Ground-state bootstrap of two planar rotors with chiral coupling

The angles φⱼ have period 2π, and nⱼ = −i ∂/∂φⱼ has no cut-off. H = n₁² + 0.5n₂² + V, with
  V = −2 cos 2φ₁ + 2 sin(φ₁ − φ₂) − 2 cos 2φ₂.
Bound the ground energy E₀ on both sides.

Bounds are rounded outwards (lower ones down, upper ones up). Gaps and growth factors come from the printed numbers.

The ground state is invariant under (φ₁, φ₂) → (−φ₁, −φ₂ + π) and (φ₁, φ₂) → (φ₁ + π, φ₂ + π). For an angle θ, write i[H, θ] = 2κm with [θ, m] = i, and V′ = i[m, V]. The stationarity of m sin tθ is the recursion 2κt⟨m cos tθ m⟩ = ⟨V′ sin tθ⟩ − ½κt³⟨cos tθ⟩. For instance, at t = 1:
  θ = 2φ₁: κ = 4, m = 0.5n₁, V′ = 2 sin 2φ₁ + cos(φ₁ − φ₂)
    ⟨m cos θ m⟩ = (2 − 4⟨cos 2φ₁⟩ + ⟨sin(φ₁ + φ₂)⟩ − 2⟨cos 4φ₁⟩ + ⟨sin(3φ₁ − φ₂)⟩)/16
  θ = φ₁ − φ₂: κ = 1.5, m = (2n₁ − n₂)/3, V′ = (8 sin 2φ₁ + 6 cos(φ₁ − φ₂) − 4 sin 2φ₂)/3
    ⟨m cos θ m⟩ = (24⟨cos(φ₁ + φ₂)⟩ − 9⟨cos(φ₁ − φ₂)⟩ − 16⟨cos(3φ₁ − φ₂)⟩ + 12⟨sin(2φ₁ − 2φ₂)⟩ − 8⟨cos(φ₁ − 3φ₂)⟩)/36
  θ = 2φ₂: κ = 2, m = 0.5n₂, V′ = −cos(φ₁ − φ₂) + 2 sin 2φ₂
    ⟨m cos θ m⟩ = 0.25 − 0.125⟨sin(φ₁ + φ₂)⟩ − 0.25⟨cos 2φ₂⟩ + 0.125⟨sin(φ₁ − 3φ₂)⟩ − 0.25⟨cos 4φ₂⟩

For a real periodic F, H is the local energy ε = (H exp F)/exp F plus a positive form in the operators ∂ⱼ − ∂ⱼF. Take
  F = 0.3 cos 2φ₁ − 0.5 sin(φ₁ − φ₂) + 0.5 cos 2φ₂
  ∂₁F = −0.6 sin 2φ₁ − 0.5 cos(φ₁ − φ₂)
  ∂₂F = 0.5 cos(φ₁ − φ₂) − sin 2φ₂
  ε = −0.6175 − 0.8 cos 2φ₁ − 0.05 sin(φ₁ + φ₂) + 1.25 sin(φ₁ − φ₂) − cos 2φ₂ + 0.18 cos 4φ₁ − 0.3 sin(3φ₁ − φ₂) − 0.1875 cos(2φ₁ − 2φ₂) − 0.25 sin(φ₁ − 3φ₂) + 0.25 cos 4φ₂
A sum of squares proves ε ≥ −2.25, so E₀ ≥ −2.25. With more harmonics,
  F = 0.35 cos 2φ₁ − 0.64 sin(φ₁ − φ₂) + 0.68 cos 2φ₂ + 0.02 sin(3φ₁ − φ₂) + 0.02 sin(φ₁ − 3φ₂) − 0.03 cos 4φ₂
  ε = −1.0212 − 0.5552 cos 2φ₁ − 0.0092 sin(φ₁ + φ₂) + 0.9572 sin(φ₁ − φ₂) − 0.5264 cos 2φ₂ + 0.245 cos 4φ₁ − 0.0136 sin(3φ₁ + φ₂) − 0.258 sin(3φ₁ − φ₂) − 0.0018 cos(2φ₁ + 2φ₂) − 0.3072 cos(2φ₁ − 2φ₂) − 0.0244 sin(φ₁ + 3φ₂) − 0.3252 sin(φ₁ − 3φ₂) + 0.2224 cos 4φ₂ + 0.042 sin(5φ₁ − φ₂) + 0.0448 cos(4φ₁ − 2φ₂) + 0.0012 sin(3φ₁ + 3φ₂) + 0.0276 sin(3φ₁ − 3φ₂) + 0.032 cos(2φ₁ − 4φ₂) + 0.0792 sin(φ₁ − 5φ₂) − 0.0816 cos 6φ₂ − 0.0019 cos(6φ₁ − 2φ₂) − 0.0018 cos(4φ₁ − 4φ₂) − 0.0012 sin(3φ₁ − 5φ₂) − 0.0011 cos(2φ₁ − 6φ₂) − 0.0036 sin(φ₁ − 7φ₂) + 0.0036 cos 8φ₂
Now ε ≥ −2.08, so E₀ ≥ −2.08.

At level L, an operator O combines products of up to L of V's exponentials, and of up to L − 1 with one nⱼ. Every state has ⟨O†O⟩ ≥ 0, and the ground state is stationary and has ⟨O†[H, O]⟩ ≥ 0 too. The least and greatest ⟨H⟩ that they allow bound E₀, by exactly checked semidefinite duals. The gap is from the lower bound to the best trial energy, relative to the energy gained from V, −E₀ ≈ 1.76.

L | operators | lower, from ⟨O†O⟩ alone | lower | upper | gap | seconds
1 | 9 | −2.16 | −2.00 | none | 0.14 | 0.04
2 | 35 | −1.791 | −1.7643 | −0.79 | 0.0034 | 0.3
3 | 85 | −1.7631 | −1.758321 | −1.38 | 1.1×10⁻⁵ | 4

Trial states give E₀ ≤ −1.56 (a product state) and E₀ ≤ −1.758302 (all |nⱼ| ≤ 15). With constraints left out at level 2:

restriction | lower | distance from the best trial energy grows by
only multiples of one term's angle | −1.780 | ×3.6
⟨O†[H, O]⟩ ≥ 0 only at level 1, stationarity kept | −1.788 | ×5.0
no new operator uses 2φ₁ | −1.809 | ×8.5
no new operator uses φ₁ − φ₂ | −1.801 | ×7.1
no new operator uses 2φ₂ | −1.829 | ×12

The constraints bound other means too. The last two columns are uncertified.

mean of | certified at level 2, with ⟨H⟩ ≤ the trial energy | an optimum of ⟨O†O⟩ ≥ 0 at level 1 | product state
sin(φ₁ − φ₂) | [−0.514, −0.471] | −0.49 | −0.38
cos 2φ₁ | [0.268, 0.325] | 0.41 | 0.28
cos 2φ₂ | [0.502, 0.572] | 0.56 | 0.63
n₁² | [0.391, 0.470] | 0.40 | 0.43
n₁n₂ | [−0.193, −0.152] | −0.14 | 0 within 10⁻⁴
n₂² | [0.84, 1.04] | 0.74 | 1.18

Second-order perturbation theory gives −2.83, which is provably too low. The harmonic approximation min V + ½Σω, with min V ≈ −4.472 and ω ≈ 2.80, 4.04, gives −1.052, which is provably too high.